7 repelling beads joined by 9 springs

Classical beads a to g move in a plane. Each of the springs ab, ac, af, ag, bc, bd, de, df, fg has the energy r²/2, and each of the 21 pairs of beads adds −ln r, r being their distance. Springs can cross. Enclose the lowest energy E₀.

Bounds are rounded outwards (lower ones down, upper ones up), the best c down, and energies in other dimensions up. Gaps come from the printed bounds.

For any w > 0, −ln r ≥ m(w) − wr²/2 with m = (1 + ln w)/2, and equality at w = 1/r². Giving each pair a weight w leaves Σ m(w) plus a quadratic form in the positions, with the matrix Ω = L − L(w), where L is the springs' graph Laplacian and L(w) that of the weights. So Ω ⪰ 0 proves E₀ ≥ Σ m(w).

Equal weights. The degrees are 4, 3, 2, 3, 1, 3, 2, and det(λ − L) = λ(λ² − 5λ + 3)(λ² − 5λ + 5)(λ² − 8λ + 14). Its lowest nonzero root, 0.6972, must cover the eigenvalue 7w of L(w), so w = 0.0996 and E₀ ≥ −13.72.

Paths. There are 9, 9, 3 pairs at graph distances D = 1, 2, 3. Try w = c/D². By Cauchy–Schwarz a pair's r² is at most D times the sum of r² along a shortest path, so it loads each spring there by c/D, shared equally among such paths. The loads, divided by c, are
bd df: 1 + 3/2 + (3/2)/3 = 3
de: 1 + 2/2 + 3/3 = 3
ab af: 1 + 2/2 + (1/2)/3 = 2.1667
ac ag: 1 + 2/2 = 2
bc fg: 1 + 1/2 + 1/3 = 1.8333
Loads up to 1 keep Ω ⪰ 0, so c ≈ 0.3333. The unrounded c gives m ≈ −0.0493, −0.7425, −1.1479 and E₀ ≥ −10.57. Testing Ω directly allows c = 0.393, for −8.85.

Free weights. E is convex in the Gram matrix of the beads, so its minimum in 6 dimensions is easy to find, and its unrounded distances give the best w, here rounded down.
pairs | D | r | w | m
ab af | 1 | 1.367 | 0.535 | 0.1873
ac ag | 1 | 1.425 | 0.492 | 0.1454
bc fg | 1 | 1.316 | 0.576 | 0.2242
bd df | 1 | 1.822 | 0.301 | −0.1003
de | 1 | 1.761 | 0.322 | −0.0666
ad | 2 | 2.520 | 0.157 | −0.4258
be ef | 2 | 3.445 | 0.0842 | −0.7373
bf | 2 | 1.922 | 0.27 | −0.1547
bg cf | 2 | 2.667 | 0.14 | −0.4831
cd dg | 2 | 3.120 | 0.102 | −0.6414
cg | 2 | 2.798 | 0.127 | −0.5318
ae | 3 | 4.280 | 0.0545 | −0.9548
ce eg | 3 | 4.760 | 0.0441 | −1.0606
Ω has the diagonal 1.735, 1.094, 0.519, 1.715, 0.367, 1.094, 0.519, and exact elimination finds only the positive pivots 1.73, 0.969, 0.05, 0.1, 0.05, 0.01. So E₀ ≥ −7.066. Weights of 14 digits (<0.01 s) give −7.040534, and with the best of 150 descents in 2D,
−7.040534 ≤ E₀ ≤ −7.040533.

Relative to the spring energy, which the virial theorem fixes at 10.5, the gap is 64% with equal weights, 34% with paths, 17% with the best c and under 0.0001% with free weights. The relaxed optimum spans 2 dimensions (numerically), with Σx² = 17.1, 5.76 along its principal axes. In 1D the best found is −3.998.